Is there a gap in a qubit chain with the move 011 ↔ 101?

Each site of an infinite chain has the states |0⟩, |1⟩, and H = Σhᵢ, where hᵢ acts on 3 consecutive sites as P₁ + (1/2)P₂, with orthogonal projectors on
P₁: 2|011⟩ − 3|101⟩
P₂: the span of |001⟩, |110⟩, |111⟩
Bound Δ, the infimum of the positive spectrum over all finite defects and domain walls between zero-energy states.

All bounds are rounded outwards (lower ones down, upper ones up). The percentage after “at least” comes from the printed bounds, and is rounded down.

The moves conserve the count N(1). Up to period 3, the repeating pattern on which no term acts is 0.

Upper bounds. H maps a finite defect in such patterns only to other shapes and positions of it, and any positive level among these is at least Δ. A search of hundreds of defects for low levels gave these examples:
- …000 11001 000… and …000 101001 000… form a closed class, which stays in place. On it 26H = [[47,−12], [−12,44]]. Here the lowest level is (91 − 3√65)/52 ≤ 1.285.
- …000 11 000… and …000 101 000… form a closed class, which stays in place. On it 26H = [[34,−12], [−12,31]]. Here the lowest level is (65 − 3√65)/52 ≤ 0.7849.
- …000 1 000… cannot move. On it H = 1/2.

On 4 sites, h₁+h₂ splits the strings on which it acts into connected classes:
0001 (and 3 more with this spectrum): 1/2
0011 0101 (and 1 more with this spectrum): [[21,−12], [−12,18]]/26, characteristic polynomial 26x² − 39x + 9, eigenvalues (39 − 3√65)/52, (39 + 3√65)/52
0111 1011 1101: [[21,−12,0], [−12,26,−12], [0,−12,31]]/26, characteristic polynomial (x − 1)(676x² − 1352x + 363), eigenvalues (26 − √313)/26, 1, (26 + √313)/26
1110 (and 1 more with this spectrum): 1

On 5 sites, h₁+h₂+h₃ has these classes:
00001 (and 6 more with this spectrum): 1/2
00011 00101: [[21,−12], [−12,31]]/26, eigenvalues 1/2, 3/2
00110 01010: [[17,−6], [−6,9]]/13, characteristic polynomial 13x² − 26x + 9, eigenvalues (13 − 2√13)/13, (13 + 2√13)/13
00111 01011 01101 10011 10101: [[34,−12,0,0,0], [−12,26,−12,0,0], [0,−12,39,0,−12], [0,0,0,21,−12], [0,0,−12,−12,36]]/26, eigenvalues 0.410, 0.593, 1.24, 1.64, …
01100 10100: [[21,−12], [−12,18]]/26, characteristic polynomial 26x² − 39x + 9, eigenvalues (39 − 3√65)/52, (39 + 3√65)/52
01110 10110 11010: [[34,−12,0], [−12,39,−12], [0,−12,31]]/26, characteristic polynomial 676x³ − 2704x² + 3301x − 1221, eigenvalues 0.707, 1.25, 2.04
01111 10111 11011 11101: [[34,−12,0,0], [−12,39,−12,0], [0,−12,39,−12], [0,0,−12,44]]/26, characteristic polynomial 676x⁴ − 4056x³ + 8669x² − 7755x + 2430, eigenvalues 0.735, 1.20, 1.80, 2.26
11001 (and 1 more with this spectrum): 1
11110 (and 1 more with this spectrum): 3/2

Lower bounds. Let εₘ be the least nonzero level of m consecutive terms with open ends. Terms more than 2 apart commute, so their products are ≥ 0, and ‖h‖ ≤ 1. Squaring the block and adding its translates, as Knabe did, then gives Δ ≥ (mεₘ − 2²)/(m − 2), which no length below makes positive. A semidefinite program also finds a γ for which H² − γH splits into positive m-term pieces and positive distant products, so Δ ≥ γ.
m | largest matrix | εₘ ≥ | in the class of | unknowns in the program | γ | seconds
3 | 5 | 0.2848 | 01100 | 18 | 0.499999 | 0.04
4 | 9 | 0.2848 | 011000 | – | not run | 0.01
5 | 14 | 0.2848 | 0110000 | – | not run | 0.02
6 | 28 | 0.2848 | 01100000 | – | not run | 0.04
7 | 48 | 0.2848 | 011000000 | – | not run | 0.07
8 | 90 | 0.2848 | 0110000000 | – | not run | 0.1
9 | 165 | 0.2848 | 01100000000 | – | not run | 0.2

A short certificate, checked exactly, is M = {h₂,h₃} + {h₁,h₃} + ΣᵢΣ_P aᵢ(P) g(P) Pᵢ ≥ 0, where h = Σg(P) P:
projector | g | a₁, a₂, a₃ | g − Σa
P₁ | 1 | 1/3, 1/3, −1/6 | 1/2
P₂ | 1/2 | 0, 0, 0 | 1/2
The anticommutators have total weight 1 at each distance up to 2, as in H², and farther terms commute and have products ≥ 0. So the translates of M add up to at most H² − (1/2)H, and Δ ≥ 1/2. On each class of connected states on which a term acts, M is
00001 (and 7 more with this spectrum): 0
00011 00101: [[20,−30], [−30,45]]/78, eigenvalues 0, 5/6
00110 01010: [[71,−30], [−30,18]]/78, characteristic polynomial 1014x² − 1157x + 63, eigenvalues 0.0573, 1.08
00111 01011 01101 10011 10101: [[923,−534,216,0,0], [−534,614,−624,0,216], [216,−624,1121,216,−804], [0,0,216,260,−480], [0,216,−804,−480,1089]]/1014, eigenvalues 0.00411, 0.0145, 0.428, 1.20, …
01100 10100: [[4,−6], [−6,9]]/39, eigenvalues 0, 1/3
01110 10110 11010: [[71,−48,0], [−48,104,−30], [0,−30,18]]/78, characteristic polynomial 39546x³ − 97851x² + 47645x − 2295, eigenvalues 0.0540, 0.585, 1.84
01111 10111 11011 11101: [[923,−624,0,0], [−624,1352,−534,216], [0,−534,926,−948], [0,216,−948,1287]]/1014, eigenvalues 0.0402, 0.487, 1.52, 2.38
11001: 1/2
11110 (and 1 more with this spectrum): 1

The certificate meets the last defect's level, so Δ = 1/2 exactly. The level ε₉ ≤ 0.2849, with 23, 77, ≈0, ≈0, ≈0, ≈0, ≈0, ≈0, ≈0% of its energy on successive terms, lies at least 43% below Δ: the ends put it inside the bulk gap.